The two lowest ⁴S° levels of Fe²³⁺, by Lehmann's method

Fe²³⁺ has three electrons around a clamped point nucleus of charge Z = 26. In the continuum, H = Σᵢ(pᵢ²/2 − 26/rᵢ) + Σᵢ<ⱼ 1/rᵢⱼ hartree. The sector ⁴S° has spin 3/2, L = 0 and odd parity, with multiplets at E₁ ≤ E₂ ≤ …. Enclose E₁ and E₂.

Bounds and ranges are rounded outwards (lower ends down, upper ends up), with c and η rounded up. Gaps and the last table's ranges come from the printed numbers.

For a large nuclear charge Z, first-order perturbation theory gives:
order as Z → ∞ | configuration | energy | at Z = 26
1 | 2p³ | −(3/8)Z² + 0.4922Z | −240.70
2 | 2p²3p | −(11/36)Z² + 0.3569Z | −197.28
3 | 2p²4p | −(9/32)Z² + 0.2759Z | −182.95

Lehmann's method needs a proved count of the ⁴S° levels below some ρ. Bazley's inequality 1/r₁₂ ≥ P(P r₁₂ P)⁻¹P gives solvable Hamiltonians below H, where P projects on pairs from a set of hydrogenic and compact Slater-type orbitals. All omitted orbitals of each l are lowered to the first of them (marked ≥) and feel no repulsion, so the lowest state that uses one is infinitely degenerate, and caps every bound.
orbitals | states | cap (core + omitted orbitals) | E₁ ≥ | E₂ ≥ | E₃ ≥
no repulsion | – | – | −253.5 | −206.556 | −190.125
2p–4p | 10 | ³Pᵉ + ≥5p at −178.738 | −242.182 | −198.523 | −183.987
2p–4p + 5 compact | 40 | ³Pᵉ + ≥5p at −178.402 | −241.219 | −197.780 | −183.332
2p–4p + 25 compact | 608 | ³Pᵉ + ≥5p at −178.309 | −240.953 | −197.491 | −183.105
2p–5p, 3d–4d + 25 compact | 900 | ³Pᵉ + ≥6p at −174.178 | −240.952 | −197.490 | −183.099

From above, 450 Gaussians exp(−Σ aᵢⱼ rᵢ·rⱼ) times u·(v × w), with u, v and w linear in the rᵢ, projected on ⁴S°, give E₁ ≤ −240.90910246 and E₂ ≤ −197.4632480. E₁ and E₂ are at least 43 apart; E₂ and E₃ are at least 14 apart. So exactly two levels lie below ρ = −183.099.

If (H − x)(H − ρ)/(H + c) is negative on a j-dimensional trial space, with H + c > 0, at least j levels lie between x and ρ. For normalized Ritz vectors ψᵢ with values Uᵢ, the inverse is needed only on Rᵢ = (H − Uᵢ)ψᵢ, and only from above (Goerisch). Split H into kinetic and potential energy, T + V. In this sector H ≥ −240.952, so a dilation gives 0.67T + V ≥ −240.952/0.67. Hence H + c ≥ 0.33(T + 40) for c = 373 ≥ 0.33 × 40 + 240.952/0.67. Heat kernels then give a matrix η ≥ ⟨Rᵢ,(T + 40)⁻¹Rⱼ⟩. As (ρ + c)/0.33 ≤ 576, level i loses about 576ηᵢᵢ/(ρ − Uᵢ) while that is well below the spacings. Otherwise a higher vector's loss can drag down the levels beneath it. The proved bounds solve the whole 2×2 problem, in ball arithmetic.
10 Gaussians (0.6 s):
  U₁ = −240.758, ‖R₁‖² = 400, loss ≈ 576 × 0.126/57.7 = 1.3, proved E₁ ≥ −242.01
  U₂ = −197.247, ‖R₂‖² = 380, loss ≈ 576 × 0.165/14.1 = 6.7, proved E₂ ≥ −203.70
30 Gaussians (2.6 s):
  U₁ = −240.9057, ‖R₁‖² = 27.9, loss ≈ 576 × 0.00347/57.8 = 0.035, proved E₁ ≥ −240.9402
  U₂ = −197.456, ‖R₂‖² = 37.8, loss ≈ 576 × 0.00564/14.4 = 0.23, proved E₂ ≥ −197.683
80 Gaussians (8.8 s):
  U₁ = −240.909028, ‖R₁‖² = 2.01, loss ≈ 576 × 7.51×10⁻⁵/57.8 = 7.5×10⁻⁴, proved E₁ ≥ −240.909776
  U₂ = −197.46314, ‖R₂‖² = 2.13, loss ≈ 576 × 1.04×10⁻⁴/14.4 = 0.0042, proved E₂ ≥ −197.46731
200 Gaussians (40 s):
  U₁ = −240.9091010, ‖R₁‖² = 0.122, loss ≈ 576 × 1.66×10⁻⁶/57.8 = 1.7×10⁻⁵, proved E₁ ≥ −240.9091176
  U₂ = −197.463245, ‖R₂‖² = 0.129, loss ≈ 576 × 2.96×10⁻⁶/14.4 = 1.2×10⁻⁴, proved E₂ ≥ −197.463365
450 Gaussians (170 s):
  U₁ = −240.90910246, ‖R₁‖² = 0.0138, loss ≈ 576 × 1.71×10⁻⁷/57.8 = 1.7×10⁻⁶, proved E₁ ≥ −240.90910416
  U₂ = −197.4632480, ‖R₂‖² = 0.0189, loss ≈ 576 × 3.67×10⁻⁷/14.4 = 1.5×10⁻⁵, proved E₂ ≥ −197.4632628

Lower bounds with 450 Gaussians, and gaps relative to binding energies of about 76.1 and 32.7:
method | E₁ | E₂
comparison Hamiltonian | −240.952 (0.056%) | −197.490 (0.082%)
Lehmann without the weight 1/(H + c) | −240.909342 (0.00031%) | −197.46457 (0.0040%)
one vector, ρ = the next comparison level | −240.90910455 (0.0000027%) | −197.4632628 (0.000045%)
one vector, ρ = the bound just proved for the level above | −240.90910455 (0.0000027%) | −197.4632628 (0.000045%)
both vectors together | −240.90910416 (0.0000022%) | −197.4632628 (0.000045%)
For E₁, moving ρ from −197.490 to −183.099 by including the higher vector narrows the gap by a factor of 1.2.

Only a core of unnatural parity couples with a free electron to S°. The ⁴S° continuum starts at the lowest ³Pᵉ level of Fe²⁴⁺, which a separate calculation puts in [−164.7737014, −164.7736992]. The best enclosures follow, with each binding energy also written as 288/ν². The last two columns are the trial states', and uncertified.
i | Eᵢ | Eᵢ − E₁ | binding | ν | ⟨Σrᵢ⟩ | repulsion
1 | [−240.90910416, −240.90910246] | 0 | [76.1354010, 76.1354050] | [1.944925241, 1.944925293] | 0.594 | 12.39
2 | [−197.4632628, −197.4632480] | [43.445839, 43.445857] | [32.689546, 32.689564] | [2.96818987, 2.96819070] | 0.901 | 8.905